A moment bootstrap for the spinless t–V model on the diamond lattice at n = 1/2

Spinless fermions move on an infinite three-dimensional lattice with sites A and B in each cell. Each cell's bonds, with the far end's cell offset in brackets, are A–B, B–A(1,0,0), B–A(0,1,0), B–A(0,0,1). Each site has four bonds.

  H = Σ_bonds [−t T_ij + V q_i q_j],

with T_ij = c†_i c_j + h.c. and q_i = n_i − ½. Here t = 1 and V = 0.5. There are n = 1/2 fermions per site, or 1 per cell, and e is the ground-state energy per site. Which families of operators raise the lower bound on e most?

Bounds on e are rounded outwards (lower ones down, upper ones up), and a tiny safety margin can shift even round values. Gaps and percentages come from the rounded bounds.

For any operators O_a, the matrix ⟨O_a† O_b⟩ is positive semidefinite. The expectation values (moments) of a ground state averaged over the symmetries of H, particle–hole included, obey this. So the least energy of all symmetric moments that do, and that have the given density, is a lower bound, which a sum of squares certifies. Sites are named by position, so B100 is site B of cell (1,0,0). The equation of motion
  [c(A111), H] = −[c(B011) + c(B101) + c(B110) + c(B111)] + 0.5 [q(B011) + q(B101) + q(B110) + q(B111)] c(A111)
suggests which O to try.

Positive density matrices on single bonds, kept throughout, give e ≥ −2.2501. At that optimum the amplitudes g = ⟨c†_i c_j⟩ around a site have Σg² = 4 × 0.500² ≈ 1.000, above Pauli's limit ⟨n⟩(1 − ⟨n⟩) = 0.500 × 0.500 ≈ 0.250. Operators are taken from windows: those of radius 0 to 3, counted in bonds, around the sites A000 B000 A001 hold 3, 11, 33 and 68 sites. Taking as O every c_i and c†_i in the largest window gives −1.1651. With windows of radius 0, 1, 2 and 3 this bound is −1.6643, −1.2033, −1.1757 and −1.1651.

Upper bounds come from trial states. Uncorrelated sites, filled at random, have energy 0. A Hartree–Fock state with about equal densities on all sites gives e ≤ −0.9493. Separate rods holding 19/24 of the bonds, in matrix-product states of bond dimension 50, give e ≤ −0.8143. A gap is the distance from a lower bound to −0.9493, relative to the energy 0.9493 gained over the uncorrelated sites.

Each round now tries every remaining family and keeps the best. One-site operators fill the window of radius 3, and the others that of radius 2, which has 42 bonds. Here a pair i, j is a bond; l is two bonds from i. Adjoints are included. The 7-site ρ is the density matrix of the sites A001 B001 B010 A011 B100 A101 A110. A ground state also has ⟨[H, O]⟩ = 0, which is tried for number-conserving O of low degree whose equation needs no new moments. Trials above a size limit were skipped. Each entry is the rise of the rounded lower bound, in percent of the distance 0.2158 from −1.1651 to the upper bound, and 0 stands for anything under 0.05.
family | new moments at first | round 1 | round 2
{n_i, c†_i c_j} | 75 | 42.5 | 1.0
c_i c_j | 23 | 0 | 0
q_i c_j | 71 | 85.0 | kept
q_i q_j | 23 | 0 | 0
c†_i c_l | 230 | 0 | 0
c_i c_l | 113 | 0 | 0
q_i c_l | 220 | 0 | not tried
7-site ρ | 329 | 46.7 | 0
⟨[H, O]⟩ = 0 | 0 | no equations | 0
Most of what 7-site ρ offered in round 1 is also supplied by q_i c_j. Most of what {n_i, c†_i c_j} offered in round 1 is also supplied by q_i c_j.

In the ladder each row adds to those above it. The last columns are some uncertified means at one optimum. Sums and limits use their unrounded values.
added | moments | largest matrix | seconds for this solve alone | lower bound | gap | T_ij | q_i q_j | Σg² | Pauli's limit
bonds only | 2 | 2 | <0.1 | −2.2501 | 137% | 1.000 | −0.250 | 1.000 | 0.250
c_i | 17 | 68 | <0.1 | −1.1651 | 23% | 0.458 | −0.250 | 0.209 | 0.250
q_i c_j | 88 | 152 | 0.3 | −0.9816 | 3.4% | 0.450 | −0.081 | 0.203 | 0.250
{n_i, c†_i c_j} | 161 | 153 | 0.6 | −0.9795 | 3.2% | 0.452 | −0.076 | 0.204 | 0.250
all the others at once | 1254 | 393 | 19 | −0.9758 | 2.8% | 0.453 | −0.069 | 0.206 | 0.250

From the bound −0.9795 after round 2, leaving out c_i costs 0.2200; q_i c_j costs 0.0939; {n_i, c†_i c_j} costs 0.0021.

The gap 0.0265 of the best bound splits among the terms of H by the difference of their uncertified means:
term | coefficient per site | mean in the bound | in the best trial state | part of the gap
T_ij | −2 | 0.4534 | 0.4494 | 0.008
q_i q_j | 1 | −0.0691 | −0.0505 | 0.019

Result: −0.9758 ≤ e ≤ −0.9493, a gap of 2.8%.